Building a superpotential for an algebraically screened charge, one function at a time

In the continuum in three dimensions, H = −½∇² + V(r) in atomic units, with V(r) = −1/(r(1 + 0.04r)³). Bound the lowest level E with ℓ = 0 and with ℓ = 1 by factorizing H. Errors are relative to the binding energy.

Bounds are rounded outwards (lower ones down, upper ones up). Errors come from the printed numbers, unless stated otherwise; those marked "under" are worst cases, rounded up.

For ℓ = 0 and any φ(r), let A = d/dr − 1/r + φ. On reduced radial functions H = ½A†A + L, where L = V + ½(φ′ + 2φ/r − φ²), so E ≥ inf L (Barta), as A†A ≥ 0. If the solution of Au = 0 has a finite norm and energy, it gives the upper bound ⟨L⟩. Maximizing inf L is a convex problem. Of 27 candidate terms, each step adds the one that does best and can be rounded and proved in interval arithmetic, with near ties going to the shorter formula. A few of the others, picked by rank, are compared with it, using unrounded and uncertified optima. The tables give each step's bounds, L at a few radii, and the time to round and prove the lower bound. Errors are measured from the middle of the node count's interval.

1. Alone, 1/(5 + r) leaves an error of 20%. Using e^(−0.2r) instead would make it 1.2 times as large, and using a constant instead would make it 1.3 times as large. With φ = 6/(5 + r), L = −1/(r(1 + 0.04r)³) + 6/(r(5 + r)) − 21/(5 + r)² ≥ −0.473, tightest at r ≈ 0.94. Here u = r (5 + r)⁻⁶.
2. Adding r/(25 + r²) removes 95% of the error. That gain would be 99.8% as large with r e^(−0.2r), 91% with e^(−0.5r) and under 1% with 1/r. With φ = 5.1/(5 + r) + 3.71r/(25 + r²), L = −1/(r(1 + 0.04r)³) + 5.1/(r(5 + r)) + 5.565/(25 + r²) − 15.555/(5 + r)² − 18.921r/((5 + r)(25 + r²)) − 10.59205r²/(25 + r²)² ≥ −0.3968, tightest at r ≈ 0.60 and 2.6. Here u = r (5 + r)^(−5.1) (25 + r²)^(−1.855).
3. Adding a constant removes 86% of the error. That gain would be 72% as large with r/(1 + r²), 56% with 1/(1 + r) and under 1% with 1/r. With φ = 0.6/(5 + r) + 0.23r/(25 + r²) + 0.8838, L = 0.8838/r − 0.39055122 − 1/(r(1 + 0.04r)³) + 0.6/(r(5 + r)) − 0.53028/(5 + r) + 0.345/(25 + r²) − 0.203274r/(25 + r²) − 0.48/(5 + r)² − 0.138r/((5 + r)(25 + r²)) − 0.25645r²/(25 + r²)² ≥ −0.39338, tightest at r ≈ 0.81 and 3.5.
4. Adding r e^(−0.2r) removes 95% of the error. That gain would be 98% as large with r/√(1 + r²). With φ = 0.569/(5 + r) − 0.09r/(25 + r²) + 0.8863 + 0.017447r e^(−0.2r), φ′ = −0.569/(5 + r)² + 0.09(5 + r)(r − 5)/(25 + r²)² + 0.0034894(5 − r)e^(−0.2r) and L ≥ −0.392838, tightest at r ≈ 0.43 and 2.0.
5. Adding e^(−0.2r) removes 76% of the error. That gain would be about as large with r/√(25 + r²). With φ = 0.64/(5 + r) − 0.136r/(25 + r²) + 0.8863 + 0.019404r e^(−0.2r) − 0.014237e^(−0.2r), φ′ = −0.64/(5 + r)² + 0.136(5 + r)(r − 5)/(25 + r²)² + 0.0038808(5 − r)e^(−0.2r) + 0.0028474e^(−0.2r) and L ≥ −0.3928164, tightest at r ≈ 0.43, 1.6 and 3.5.

A validated node count gives −0.392809588 < E < −0.392809587.
step | lower | error | upper | error | L(0.2) | L(0.67) | L(1.4) | L(2.4) | L(5) | time
1 | −0.473 | 20% | −0.379 | 3.5% | 0.111 | −0.452 | −0.450 | −0.362 | −0.206 | 9 ms
2 | −0.3968 | 1.0% | −0.392720 | 0.023% | −0.3608 | −0.3966 | −0.3928 | −0.3964 | −0.3531 | 20 ms
3 | −0.39338 | 0.15% | −0.39280916 | 0.00011% | −0.38433 | −0.39327 | −0.39302 | −0.39309 | −0.39273 | 40 ms
4 | −0.392838 | 0.0072% | −0.392809569 | 4.7×10⁻⁶% | −0.392735 | −0.392825 | −0.392824 | −0.392832 | −0.392187 | 90 ms
5 | −0.3928164 | 0.0017% | −0.3928095853 | under 7×10⁻⁷% | −0.3927587 | −0.3928115 | −0.3928159 | −0.3928099 | −0.392680 | 0.1 s

Refitting without one term multiplies the final unrounded error by 30 (1/(5 + r)), 10 (r/(25 + r²)), 20 (a constant), 33 (r e^(−0.2r)) and 4.0 (e^(−0.2r)). At step 5 the dual optimum (uncertified), the lowest-energy distribution that these terms can't rule out, puts probabilities 0.233, 0.647 and 0.120 at r ≈ 0.437, 1.54 and 3.54. Its ⟨r⟩ ≈ 1.52 and ⟨V⟩ ≈ −0.880 compare with the true 1.52 and −0.881.

For ℓ = 1, L = V + ½(φ′ + 4φ/r − φ²).

1. Alone, 1/(20 + r) leaves an error of 11%. Using e^(−0.05r) instead would make it 1.4 times as large, and using 1/√r instead would make it 5.9 times as large. With φ = 11/(20 + r), L = −1/(r(1 + 0.04r)³) + 22/(r(20 + r)) − 66/(20 + r)² ≥ −0.0457, tightest at r ≈ 4.3. Here u = r² (20 + r)⁻¹¹.
2. Adding r/(400 + r²) removes 97% of the error. That gain would be 99% as large with a constant. With φ = 10.06/(20 + r) + 3.504r/(400 + r²), L = −1/(r(1 + 0.04r)³) + 20.12/(r(20 + r)) + 8.76/(400 + r²) − 55.6318/(20 + r)² − 35.25024r/((20 + r)(400 + r²)) − 9.643008r²/(400 + r²)² ≥ −0.04118, tightest at r ≈ 2.7 and 7.8. Here u = r² (400 + r²)^(−1.752) (20 + r)^(−10.06).
3. Adding a constant removes 43% of the error. That gain would be 99% as large with r e^(−0.0025r²). With φ = 7/(20 + r) + 1.13r/(400 + r²) + 0.15022, L = 0.30044/r − 0.0112830242 − 1/(r(1 + 0.04r)³) + 14/(r(20 + r)) − 1.05154/(20 + r) + 2.825/(400 + r²) − 0.1697486r/(400 + r²) − 28/(20 + r)² − 7.91r/((20 + r)(400 + r²)) − 1.76845r²/(400 + r²)² ≥ −0.041123, tightest at r ≈ 1.7 and 6.1.

A validated node count gives −0.04104813 < E < −0.04104812.
step | lower | error | upper | error | L(1) | L(3.1) | L(5.4) | L(8.6) | L(20) | time
1 | −0.0457 | 11% | −0.04066 | 0.95% | 0.0090 | −0.0436 | −0.0449 | −0.0391 | −0.0223 | 9 ms
2 | −0.04118 | 0.32% | −0.0410443 | 0.0093% | −0.03945 | −0.04117 | −0.04111 | −0.04116 | −0.03530 | 40 ms
3 | −0.041123 | 0.18% | −0.0410467 | 0.0035% | −0.041067 | −0.041102 | −0.041119 | −0.041044 | −0.03788 | 70 ms

At step 3 the dual optimum (uncertified), the lowest-energy distribution that these terms can't rule out, puts probabilities 0.169 and 0.831 at r ≈ 1.88 and 6.39. Its ⟨r⟩ ≈ 5.63 and ⟨V⟩ ≈ −0.138 compare with the true 5.82 and −0.138.

These factorizations alone put the excitation energy between 0.351686 and 0.351770.